Ranking five arrangements of H₇⁵⁺ at R = 2 bohr

Two electrons move in the continuum around fixed charges Z = 1, 1, 1, 1, 1, 1 and 1. In atomic units Ĥ is the sum of h = −∇²/2 − ΣZ/r for each electron and the Coulomb energies among the electrons and among the centres. With R = 2, the shapes are:
(a) H(1), H(2), H(3), H(4), H(5), H(6) and H(7) lie on a line in that order, with spacing R (D∞h)
(b) H(1) and H(2) are the poles of a pentagonal bipyramid with every edge R, and H(3), H(4), H(5), H(6) and H(7) go round its equator (D5h)
(c) H(2), H(3), H(4), H(5), H(6) and H(7) go round a regular hexagon, at a distance R from H(1) at its centre (D6h, in the xy plane, with H(2) at (2.00, 0, 0))
(d) H(1), H(2), H(3), H(4), H(5), H(6) and H(7) go round a regular heptagon of side R (D7h)
(e) H(2) and H(3) are the poles of a regular octahedron and H(4), H(5), H(6) and H(7) go round its equator, all at a distance R from H(1) at its centre (Oh)
How are their lowest singlets and triplets ordered?

Bounds are rounded outwards (lower ones down, upper ones up). Widths come from the printed bounds.

Each shape's own Coulomb energy, and certified bounds on its lowest one-electron levels, are:

shape | centres' energy | lower bounds on the levels of h
(a) | 6·1/2 + 5·1/4 + 4·1/6 + 3·1/8 + 2·1/10 + 1/12 = 5.575 | 1σg −2.4373, 1σu −2.2854, 2σg −2.1095
(b) | 15·1/2 + 1/2.103 + 5·1/3.236 ≈ 9.521 | 1a₁′ −3.860, 1e₁′ −3.090, 1a₂″ −2.973
(c) | 12·1/2 + 6·1/3.464 + 3·1/4 ≈ 8.482 | 1a₁g −3.502, 1e₁u −2.905, 2a₁g −2.423
(d) | 7·1/2 + 7·1/3.604 + 7·1/4.494 ≈ 7.000 | 1a₁′ −2.8162, 1e₁′ −2.5887, 1e₂′ −2.2189
(e) | 6·1/2 + 12·1/2.828 + 3·1/4 ≈ 7.993 | 1a₁g −3.452, 1t₁u −2.683, 1eg −2.287

The electrons' repulsion is positive, so filling those levels gives a lower bound, called bare. Bazley's bound restores part of the repulsion, by the Cauchy–Schwarz inequality 1/r₁₂ ≥ (Q r₁₂ Q)⁻¹ on a set Q of orbital pairs. Correlated Gaussians give the upper bound. If that lies below Bazley's bound ρ on the next level of the same symmetry (or a later one, if several are treated together), their residual, weighted by the inverse kinetic energy, gives a third lower bound (Temple and Lehmann). The lowest singlet has no node and so is totally symmetric, while for other spins the lower bounds are taken over every symmetry and Gaussians are tried in the likeliest. The leading configurations' weights are uncertified. Energies below include the centres' own, unrounded. Each enclosure's width is divided by the difference between the table's highest and lowest upper bounds, and braces group overlapping enclosures.

singlet | lowest found | bare | Bazley | best enclosure | width
(a) | ¹Σg⁺ (1σg)² 62% | 0.700 | 1.074 | [1.099938, 1.100322] | 0.028%
(b) | ¹A₁′ (1a₁′)² 96% | 1.800 | 2.437 | [2.4574817, 2.4575539] | 0.0053%
(c) | ¹A₁g (1a₁g)² 93% | 1.478 | 2.083 | [2.104487, 2.104671] | 0.014%
(d) | ¹A₁′ (1a₁′)² 89% | 1.367 | 1.751 | [1.757702, 1.757868] | 0.012%
(e) | ¹A₁g (1a₁g)² 94% | 1.088 | 1.723 | [1.748698, 1.749214] | 0.038%

So (a) < (e) < (d) < (c) < (b), with (a) the lowest of these by at least 0.648376. Of 10 comparisons with the upper bounds, the bare bounds settle 5, Bazley's 10 and the best 10. Without the centres' energy the order is (b) < (c) < (e) < (d) < (a).

triplet | lowest found | bare | Bazley | best enclosure | width
(a) | ³Σu⁺ 1σg 1σu 92% | 0.852 | 1.097 | [1.11844, 1.12046] | 0.11%
(b) | ³E₁′ 1a₁′ 1e₁′ 99% | 2.570 | 3.020 | [3.028637, 3.028829] | 0.010%
(c) | ³E₁u 1a₁g 1e₁u 98% | 2.075 | 2.484 | [2.491417, 2.491845] | 0.022%
(d) | ³E₁′ 1a₁′ 1e₁′ 98% | 1.595 | 1.888 | [1.891707, 1.891969] | 0.014%
(e) | ³T₁u 1a₁g 1t₁u 98% | 1.857 | 2.282 | [2.292035, 2.292382] | 0.018%

So (a) < (d) < (e) < (c) < (b), with (a) the lowest of these by at least 0.771247. Of 10 comparisons with the upper bounds, the bare bounds settle 8, Bazley's 10 and the best 10. Without the centres' energy the order is (b) < (c) < (e) < (d) < (a).